H₄³⁺ as an irregular planar cluster, lowest π state: a lower bound from the local energy of a combination of Slater functions

An electron moves around these fixed nuclei, with positions (x, y, z) in bohr:
  1: charge 1 at (−0.7, 2.4, 0)
  2: charge 1 at (−8.9, 0.3, 0)
  3: charge 1 at (2.7, −5.4, 0)
  4: charge 1 at (6.9, 2.7, 0)
E is the lowest level that is odd in z. In atomic units, without the constant repulsion between the nuclei, H = −∇²/2 + V, where V is the sum over the nuclei of −(charge)/(distance from the nucleus). The lowest such state is χ = z times a positive function, as it has no nodes beyond those that its symmetry forces. Since ∇²χ = 0, ∇²(χf) = χΔf, where Δf = ∇²f + 2∇χ·∇f/χ.
A variational calculation with many Gaussians gives E ≈ −0.4809 (computed). The task is to prove a lower bound without a basis set.

Terms that are alike share a coefficient, and are written as sums:
  Σ is over all the nuclei
  Σ_A is over nucleus 1
  Σ_B is over nucleus 2
  Σ_C is over nucleus 3
  Σ_D is over nucleus 4
  Σ_K is over the pair (1, 4), 7.6 apart
  Σ_L is over the pair (1, 2), 8.5 apart
  Σ_M is over the pair (1, 3), 8.5 apart
  Σ_N is over the pair (3, 4), 9.1 apart
  Σ_T is over the triple (1, 3, 4)
Inside a sum, a, b and d are the electron's distances from the first, second and third nucleus. So |∇a| = 1 and Δa = 4/a, and c = ∇a·∇b is the cosine of the angle between the directions to the two nuclei. Also r² = x² + y² + z².

For a positive function P, which may have cusps but no kink across a surface, the local energy of φ = χP is
  W = Hφ/φ = V − ΔP/(2P).
For any state ψ of this symmetry, integration by parts gives ⟨ψ|H − W|ψ⟩ = ∫|∇ψ − ψ∇φ/φ|²/2 ≥ 0, so E ≥ inf W (Barta's inequality). If P is a linear combination of fixed functions, W ≥ a given bound is one linear constraint on the coefficients for each point, so the best bound comes from linear programs, and needs no integrals. Only a few constraints are active. Adding a multiple of f to P changes W at the rate ((V − W)f − Δf/2)/P. The sum of these rates, weighted by the active constraints' Lagrange multipliers, is the rate at which the best bound starts to change, so it gives the coefficient's sign. The exception is an f that outgrows P far away, as a negative coefficient would then make P negative. Limits are for ε → 0⁺. Where W diverges, the constraint is that its leading coefficient is not negative, and the rates are those of that coefficient. The rates use the printed coefficients. Multipliers and optimized values are only computed. The multipliers add up to 1, apart from those where W diverges, and negligible ones are left out. “Proved” means that P > 0 and W ≥ the bound were verified for all configurations by interval arithmetic on boxes, with 1/r as a coordinate far away, and with each pole bounded through its coefficient. Proved bounds are rounded down, and the gaps and their percentages come from the bounds and E as printed.

Far away, W tends to −k²/2 if P falls off as exp(−kr), so the bound can only approach E if k ≤ √(−2E) ≈ 0.981. Start with equal orbitals on all the nuclei, P = Σ(exp(−0.88a)). At a nucleus, W has a pole with coefficient 1.76/P minus the charge. For one nucleus of each kind:
  nucleus 1: P ≈ 1.002, coefficient 0.756
  nucleus 2: P ≈ 1.001, coefficient 0.758
  nucleus 3: P ≈ 1.001, coefficient 0.758
  nucleus 4: P ≈ 1.002, coefficient 0.756
No pole is negative, and E ≥ −0.73 is proved, which leaves a gap of 0.25 to the computed E. W is lowest at (3, −0.5, 0), 4.7 from nucleus 1, which is constraint (1).

Each new term comes from a scan of simple ones, with exponents and constants sized from the variational calculation. Every candidate in turn is added, with all the coefficients roughly optimized, and is set aside if that fails or makes them very large. One of the rest is picked by how close its bound comes to the computed E, with a penalty for a long formula. The other candidates shown are sampled afterwards, favouring those that gain, but leaving out any that beat it or nearly tie. Pairs of the candidates shown are tried too, though some may be skipped. A pair is kept only if it looks clearly better than those tried that include the term picked and have no tiny coefficient. The search also tries dropping a term that it added earlier. These tries are reported only when they are adopted.

Round 1. About 140 candidates are tried for a term βf, including these:
  f = Σ_M(ab exp(−0.44a − 0.44b)), Δf = Σ_M((4a/b + 4b/a − 0.88a(3 + c) − 0.88b(3 + c) + 2c + 0.3872ab(1 + c)) exp(−0.44a − 0.44b)). It outgrows P far away, so β ≥ 0.
  f = Σ_K(exp(−0.44a − 0.44b)/(a + b)), Δf = Σ_K((−1.76/(a(a + b)) − 1.76/(b(a + b)) + 0.3872(1 + c)/(a + b) − 4/(a(a + b)²) − 4/(b(a + b)²) + 1.76(1 + c)/(a + b)² + 4(1 + c)/(a + b)³) exp(−0.44a − 0.44b)).
  f = Σ_T(exp(−0.3a − 0.3b − 0.3d)).
  f = Σ_T((a + b + d) exp(−0.3a − 0.3b − 0.3d)).
  f = exp(−0.88√(50 + r²)), Δf = (0.7744r²/(50 + r²) + 0.88r²/((50 + r²)√(50 + r²)) − 4.4/√(50 + r²)) exp(−0.88√(50 + r²)).
  f = Σ_K((a − b) exp(−0.88a)), Δf = Σ_K((4/a − 3.52(a − b)/a − 4/b + 1.76(c − 1) + 0.7744(a − b)) exp(−0.88a)).
  f = Σ_M((b² − a²) exp(−1.5b)), Δf = Σ_M((6a²/b − 12b − 2.25a² + 6ac + 2.25b²) exp(−1.5b)).
With all the coefficients optimized again:
  f | rate at (1) | best β | bound
  Σ_M(ab exp(−0.44a − 0.44b)) | 2.0 | 0.59 | −0.621
  Σ_K(exp(−0.44a − 0.44b)/(a + b)) | 0.0080 | 24 | −0.682
  Σ_T(exp(−0.3a − 0.3b − 0.3d)) | 0.12 | 10 | −0.651
  Σ_T((a + b + d) exp(−0.3a − 0.3b − 0.3d)) | 1.4 | 0.74 | −0.643
  exp(−0.88√(50 + r²)) | 0.0067 | 190 | −0.613
  Σ_K((a − b) exp(−0.88a)) | 0.40 | 0.090 | −0.694
  Σ_M((b² − a²) exp(−1.5b)) | 0.34 | no gain (meaning under about 1% of what is left to gain)
Keep exp(−0.88√(50 + r²)), so that P = Σ(exp(−0.88a)) + β exp(−0.88√(50 + r²)).
With β = 200, E ≥ −0.613 is proved, which leaves a gap of 0.13.
At the optimum, the active constraint is:
  (1) (3.75, 2.6, 0), 3.2 from nucleus 4: multiplier 1

Round 2. About 140 candidates are tried for a term γf, including these:
  f = Σ_N(exp(−0.176a − 0.704b)), Δf = Σ_N((−0.704/a − 2.816/b + 0.030976(17 + 8c)) exp(−0.176a − 0.704b)).
  f = x² exp(−0.88√(50 + r²))/(50 + r²), Δf = (2/(50 + r²) − 7.92x²/((50 + r²)√(50 + r²)) − 18x²/(50 + r²)² + 0.7744r²x²/(50 + r²)² + 4.4r²x²/((50 + r²)²√(50 + r²)) + 8r²x²/(50 + r²)³) exp(−0.88√(50 + r²)).
  f = x² exp(−1.5√(20 + r²)), Δf = (2 + 2.25r²x²/(20 + r²) + 1.5r²x²/((20 + r²)√(20 + r²)) − 13.5x²/√(20 + r²)) exp(−1.5√(20 + r²)).
  f = z² exp(−1.5√(20 + r²)), Δf = (6 + 2.25r²z²/(20 + r²) + 1.5r²z²/((20 + r²)√(20 + r²)) − 13.5z²/√(20 + r²)) exp(−1.5√(20 + r²)).
  f = Σ_L(b exp(−0.88a)), Δf = Σ_L((4/b − 3.52b/a + 0.7744b − 1.76c) exp(−0.88a)). It outgrows P far away, so γ ≥ 0.
  f = Σ_D(a² exp(−0.88a)), Δf = Σ_D((10 − 7.04a + 0.7744a²) exp(−0.88a)). It outgrows P far away, so γ ≥ 0.
  f = Σ_C(a exp(−0.88a)), Δf = Σ_C((4/a − 5.28 + 0.7744a) exp(−0.88a)). It outgrows P far away, so γ ≥ 0.
With all the coefficients optimized again:
  f | rate at (1) | best γ | bound
  Σ_N(exp(−0.176a − 0.704b)) | 0.015 | 3.9 | −0.596
  x² exp(−0.88√(50 + r²))/(50 + r²) | 0.00011 | 470 | −0.571
  x² exp(−1.5√(20 + r²)) | 0.0010 | 23 | −0.598
  z² exp(−1.5√(20 + r²)) | −0.0010 | −32 | −0.588
  Σ_L(b exp(−0.88a)) | −0.084 | no gain
  Σ_D(a² exp(−0.88a)) | 0.29 | 0.12 | −0.588
  Σ_C(a exp(−0.88a)) | −0.0072 | no gain
Keep x² exp(−0.88√(50 + r²))/(50 + r²), so that P = Σ(exp(−0.88a)) + β exp(−0.88√(50 + r²)) + γx² exp(−0.88√(50 + r²))/(50 + r²).
With γ = 470 and β = 100, E ≥ −0.573 is proved, which leaves a gap of 0.092.
At the optimum, the active constraints are:
  (1) (2.3, 3.6, 0), 3.2 from nucleus 1: multiplier 0.8
  (2) (0.34, 0.56, 0), 2.1 from nucleus 1: multiplier 0.2

Round 3. About 140 candidates are tried for a term δf, including these:
  f = Σ_A(exp(−0.88a)/(10 + a)), Δf = Σ_A((−3.52/(a(10 + a)) + 0.7744/(10 + a) − 4/(a(10 + a)²) + 1.76/(10 + a)² + 2/(10 + a)³) exp(−0.88a)).
  f = Σ_T((a + b + d) exp(−0.3a − 0.3b − 0.3d)).
  f = x exp(−0.88√(20 + r²))/(20 + r²), Δf = (−6.16x/((20 + r²)√(20 + r²)) − 14x/(20 + r²)² + 0.7744r²x/(20 + r²)² + 4.4r²x/((20 + r²)²√(20 + r²)) + 8r²x/(20 + r²)³) exp(−0.88√(20 + r²)).
  f = Σ_B(a² exp(−1.5a)), Δf = Σ_B((10 − 12a + 2.25a²) exp(−1.5a)).
  f = Σ_K(exp(−0.75a − 0.75b)), Δf = Σ_K((−3/a − 3/b + 1.125 + 1.125c) exp(−0.75a − 0.75b)).
With all the coefficients optimized again:
  f | rates at (1), (2) | weighted sum | best δ | bound
  Σ_A(exp(−0.88a)/(10 + a)) | −0.00041, 0.0048 | 0.00063 | 4.8 | −0.570
  Σ_T((a + b + d) exp(−0.3a − 0.3b − 0.3d)) | 0.056, 0.014 | 0.048 | 0.71 | −0.544
  x exp(−0.88√(20 + r²))/(20 + r²) | 0.00020, 0.00060 | 0.00028 | 9.9 | −0.570
  Σ_B(a² exp(−1.5a)) | −0.000016, −0.00019 | −0.000051 | no gain
  Σ_K(exp(−0.75a − 0.75b)) | 0.0085, 0.00053 | 0.0069 | 5.9 | −0.552
Keep Σ_T((a + b + d) exp(−0.3a − 0.3b − 0.3d)), so that P = Σ(exp(−0.88a)) + β exp(−0.88√(50 + r²)) + γx² exp(−0.88√(50 + r²))/(50 + r²) + δ Σ_T((a + b + d) exp(−0.3a − 0.3b − 0.3d)).
With δ = 0.7, γ = 260 and β = 60, E ≥ −0.545 is proved, which leaves a gap of 0.064.
At the optimum, the active constraints are:
  (1) (0, 0.2, 0), 2.3 from nucleus 1: multiplier 0.52
  (2) (−5.6, 2.3, 0), 3.9 from nucleus 2: multiplier 0.44
  (3) (2, 3.9, 0), 3.1 from nucleus 1: multiplier 0.04

Round 4. So far k = 0.88. Try other values in P = Σ(exp(−ka)) + β exp(−k√(50 + r²)) + γx² exp(−k√(50 + r²))/(50 + r²) + δ Σ_T((a + b + d) exp(−ka/3 − kb/3 − kd/3)), with k/3 rounded up to two digits, optimizing the coefficients for each:
  k = 0.7: −0.5674
  k = 0.78: −0.5551
  k = 0.85: −0.5459
  k = 0.88: −0.5445
  k = 0.92: −0.5451
  k = 0.98: −0.5605
So k stays at 0.88.

Round 5. About 140 candidates are tried for a term ηf, including these:
  f = Σ_D(exp(−0.88a)), Δf = Σ_D((0.7744 − 3.52/a) exp(−0.88a)).
  f = Σ_L(exp(−0.44a − 0.44b)), Δf = Σ_L((−1.76/a − 1.76/b + 0.3872(1 + c)) exp(−0.44a − 0.44b)).
  f = Σ_M(exp(−0.88a − 0.44b)), Δf = Σ_M((−3.52/a − 1.76/b + 0.1936(5 + 4c)) exp(−0.88a − 0.44b)).
  f = Σ_L(ab exp(−0.75a − 0.75b)), Δf = Σ_L((4a/b + 4b/a − 1.5a(3 + c) − 1.5b(3 + c) + 2c + 1.125ab(1 + c)) exp(−0.75a − 0.75b)).
  f = Σ_C(a exp(−0.88a)). It outgrows P far away, so η ≥ 0.
  f = Σ_A(exp(−0.88a)), Δf = Σ_A((0.7744 − 3.52/a) exp(−0.88a)).
With all the coefficients optimized again:
  f | rates at (1), (2), (3) | weighted sum | best η | bound
  Σ_D(exp(−0.88a)) | −0.0020, −0.000059, −0.013 | −0.0016 | −0.63 | −0.544
  Σ_L(exp(−0.44a − 0.44b)) | −0.0015, 0.067, −0.0017 | 0.029 | 1.7 | −0.528
  Σ_M(exp(−0.88a − 0.44b)) | 0.012, −0.00041, −0.00087 | 0.0060 | 1.7 | −0.538
  Σ_L(ab exp(−0.75a − 0.75b)) | −0.0013, 0.12, −0.0010 | 0.052 | 0.77 | −0.531
  Σ_C(a exp(−0.88a)) | −0.023, −0.0015, −0.0040 | −0.013 | no gain
  Σ_A(exp(−0.88a)) | 0.029, −0.017, 0.0035 | 0.0077 | 0.61 | −0.543
Keep Σ_L(exp(−0.44a − 0.44b)), so that P = Σ(exp(−0.88a)) + β exp(−0.88√(50 + r²)) + γx² exp(−0.88√(50 + r²))/(50 + r²) + δ Σ_T((a + b + d) exp(−0.3a − 0.3b − 0.3d)) + η Σ_L(exp(−0.44a − 0.44b)).
With η = 2, δ = 1.7, γ = 20 and β = 40, E ≥ −0.529 is proved, which leaves a gap of 0.048.

In all, P = Σ(exp(−0.88a)) + 40 exp(−0.88√(50 + r²)) + 20x² exp(−0.88√(50 + r²))/(50 + r²) + 1.7 Σ_T((a + b + d) exp(−0.3a − 0.3b − 0.3d)) + 2 Σ_L(exp(−0.44a − 0.44b))
gives E ≥ −0.529. The gap is 10% of the binding energy, −E.